Ground-state bootstrap of three planar rotors with cosine coupling

The angles φⱼ have period 2π, and nⱼ = −i ∂/∂φⱼ has no cut-off. H = 2n₁² + n₂² + n₃² + V, with
  V = −6 cos 2φ₁ + 2 cos(φ₁ + φ₃) − 4 cos(φ₁ − φ₂) − 4 cos(φ₂ + φ₃).
Bound the ground energy E₀ on both sides.

Bounds are rounded outwards (lower ones down, upper ones up). Gaps and growth factors come from the printed numbers.

The ground state is invariant under (φ₁, φ₂, φ₃) → (−φ₁, −φ₂, −φ₃) and (φ₁, φ₂, φ₃) → (φ₁ + π, φ₂ + π, φ₃ + π). For an angle θ, write i[H, θ] = 2κm with [θ, m] = i, and V′ = i[m, V]. The stationarity of m sin tθ is the recursion 2κt⟨m cos tθ m⟩ = ⟨V′ sin tθ⟩ − ½κt³⟨cos tθ⟩. For instance, at t = 1:
  θ = 2φ₁: κ = 8, m = 0.5n₁, V′ = 6 sin 2φ₁ − sin(φ₁ + φ₃) + 2 sin(φ₁ − φ₂)
    ⟨m cos θ m⟩ = (6 − 8⟨cos 2φ₁⟩ + 2⟨cos(φ₁ + φ₂)⟩ − ⟨cos(φ₁ − φ₃)⟩ − 6⟨cos 4φ₁⟩ + ⟨cos(3φ₁ + φ₃)⟩ − 2⟨cos(3φ₁ − φ₂)⟩)/32
  θ = φ₁ + φ₃: κ = 3, m = (2n₁ + n₃)/3, V′ = (24 sin 2φ₁ − 6 sin(φ₁ + φ₃) + 8 sin(φ₁ − φ₂) + 4 sin(φ₂ + φ₃))/3
    ⟨m cos θ m⟩ = (−6 − 9⟨cos(φ₁ + φ₃)⟩ + 24⟨cos(φ₁ − φ₃)⟩ + 4⟨cos(φ₁ − φ₂)⟩ + 8⟨cos(φ₂ + φ₃)⟩ − 24⟨cos(3φ₁ + φ₃)⟩ + 6⟨cos(2φ₁ + 2φ₃)⟩ − 8⟨cos(2φ₁ − φ₂ + φ₃)⟩ − 4⟨cos(φ₁ + φ₂ + 2φ₃)⟩)/36
  θ = φ₁ − φ₂: κ = 3, m = (2n₁ − n₂)/3, V′ = (24 sin 2φ₁ − 4 sin(φ₁ + φ₃) + 12 sin(φ₁ − φ₂) − 4 sin(φ₂ + φ₃))/3
    ⟨m cos θ m⟩ = (12 + 24⟨cos(φ₁ + φ₂)⟩ + 4⟨cos(φ₁ + φ₃)⟩ − 9⟨cos(φ₁ − φ₂)⟩ − 4⟨cos(φ₂ + φ₃)⟩ − 24⟨cos(3φ₁ − φ₂)⟩ + 4⟨cos(2φ₁ − φ₂ + φ₃)⟩ − 12⟨cos(2φ₁ − 2φ₂)⟩ − 4⟨cos(φ₁ − 2φ₂ − φ₃)⟩)/36

For a real periodic F, H is the local energy ε = (H exp F)/exp F plus a positive form in the operators ∂ⱼ − ∂ⱼF. Take
  F = 0.4 cos 2φ₁ − 0.2 cos(φ₁ + φ₃) + 0.5 cos(φ₁ − φ₂) + 0.7 cos(φ₂ + φ₃)
  ∂₁F = −0.8 sin 2φ₁ + 0.2 sin(φ₁ + φ₃) − 0.5 sin(φ₁ − φ₂)
  ∂₂F = 0.5 sin(φ₁ − φ₂) − 0.7 sin(φ₂ + φ₃)
  ∂₃F = 0.2 sin(φ₁ + φ₃) − 0.7 sin(φ₂ + φ₃)
  ε = −1.565 − 2.8 cos 2φ₁ − 0.8 cos(φ₁ + φ₂) + 1.05 cos(φ₁ + φ₃) + 0.32 cos(φ₁ − φ₃) − 2.36 cos(φ₁ − φ₂) − 2.4 cos(φ₂ + φ₃) + 0.64 cos 4φ₁ − 0.32 cos(3φ₁ + φ₃) + 0.8 cos(3φ₁ − φ₂) + 0.06 cos(2φ₁ + 2φ₃) − 0.2 cos(2φ₁ − φ₂ + φ₃) + 0.375 cos(2φ₁ − 2φ₂) − 0.14 cos(φ₁ + φ₂ + 2φ₃) + 0.35 cos(φ₁ − 2φ₂ − φ₃) + 0.49 cos(2φ₂ + 2φ₃)
A sum of squares proves ε ≥ −7, so E₀ ≥ −7. With more harmonics,
  F = 0.4 cos 2φ₁ + 0.2 cos(φ₁ + φ₂) − 0.16 cos(φ₁ + φ₃) + 0.66 cos(φ₁ − φ₂) + 0.77 cos(φ₂ + φ₃) − 0.02 cos(3φ₁ − φ₂)
  ε = −1.9885 − 2.5756 cos 2φ₁ − 0.456 cos(φ₁ + φ₂) + 1.0118 cos(φ₁ + φ₃) + 0.102 cos(φ₁ − φ₃) − 2.1208 cos(φ₁ − φ₂) − 0.132 cos 2φ₂ − 2.2488 cos(φ₂ + φ₃) + 0.064 cos(φ₂ − φ₃) + 0.62 cos 4φ₁ + 0.32 cos(3φ₁ + φ₂) − 0.2406 cos(3φ₁ + φ₃) + 0.676 cos(3φ₁ − φ₂) + 0.06 cos(2φ₁ + 2φ₂) − 0.064 cos(2φ₁ + φ₂ + φ₃) + 0.0384 cos(2φ₁ + 2φ₃) − 0.2112 cos(2φ₁ − φ₂ + φ₃) − 0.0192 cos(2φ₁ − φ₂ − φ₃) + 0.6734 cos(2φ₁ − 2φ₂) + 0.154 cos(φ₁ + 2φ₂ + φ₃) − 0.1232 cos(φ₁ + φ₂ + 2φ₃) + 0.5082 cos(φ₁ − 2φ₂ − φ₃) + 0.5929 cos(2φ₂ + 2φ₃) − 0.096 cos(5φ₁ − φ₂) + 0.0192 cos(4φ₁ − φ₂ + φ₃) − 0.0924 cos(4φ₁ − 2φ₂) − 0.0154 cos(3φ₁ − 2φ₂ − φ₃) + 0.0038 cos(6φ₁ − 2φ₂)
Now ε ≥ −6.4, so E₀ ≥ −6.4.

At level L, an operator O combines products of up to L of V's exponentials, and of up to L − 1 with one nⱼ. Every state has ⟨O†O⟩ ≥ 0, and the ground state is stationary and has ⟨O†[H, O]⟩ ≥ 0 too. The least and greatest ⟨H⟩ that they allow bound E₀, by exactly checked semidefinite duals. The gap is from the lower bound to the best trial energy, relative to the energy gained from V, −E₀ ≈ 5.22.

L | operators | lower, from ⟨O†O⟩ alone | lower | upper | gap | seconds
1 | 12 | −6.34 | −5.98 | none | 0.15 | 0.09
2 | 62 | −5.37 | −5.256 | 0.81 | 0.0079 | 4

Trial states give E₀ ≤ −4.71 (a product state) and E₀ ≤ −5.215 (all |nⱼ| ≤ 9). With constraints left out at level 2:

restriction | lower | distance from the best trial energy grows by
⟨O†[H, O]⟩ ≥ 0 only at level 1, stationarity kept | −5.34 | ×3.0
no new operator uses 2φ₁ | −5.62 | ×9.9
no new operator uses φ₁ + φ₃ | −5.275 | ×1.5
no new operator uses φ₁ − φ₂ | −5.33 | ×2.8
no new operator uses φ₂ + φ₃ | −5.310 | ×2.3

The constraints bound other means too. The last two columns are uncertified.

mean of | certified at level 2, with ⟨H⟩ ≤ the trial energy | an optimum of ⟨O†O⟩ ≥ 0 at level 1 | product state
cos(φ₁ − φ₂) | [0.628, 0.717] | 0.67 | 0.75
cos(φ₁ + φ₃) | [0.35, 0.50] | 0.30 | 0.63
cos(φ₂ + φ₃) | [0.613, 0.704] | 0.65 | 0.62
cos 2φ₁ | [0.559, 0.614] | 0.62 | 0.61
n₁² | [0.83, 1.01] | 0.63 | 0.98
n₁n₂ | [−0.171, −0.094] | −0.11 | 0 within 10⁻⁴
n₃² | [0.25, 0.39] | 0.21 | 0.37

The mean of 2 cos(φ₁ + φ₃) is provably positive, so that term is frustrated. Second-order perturbation theory gives −9.58, which is provably too low.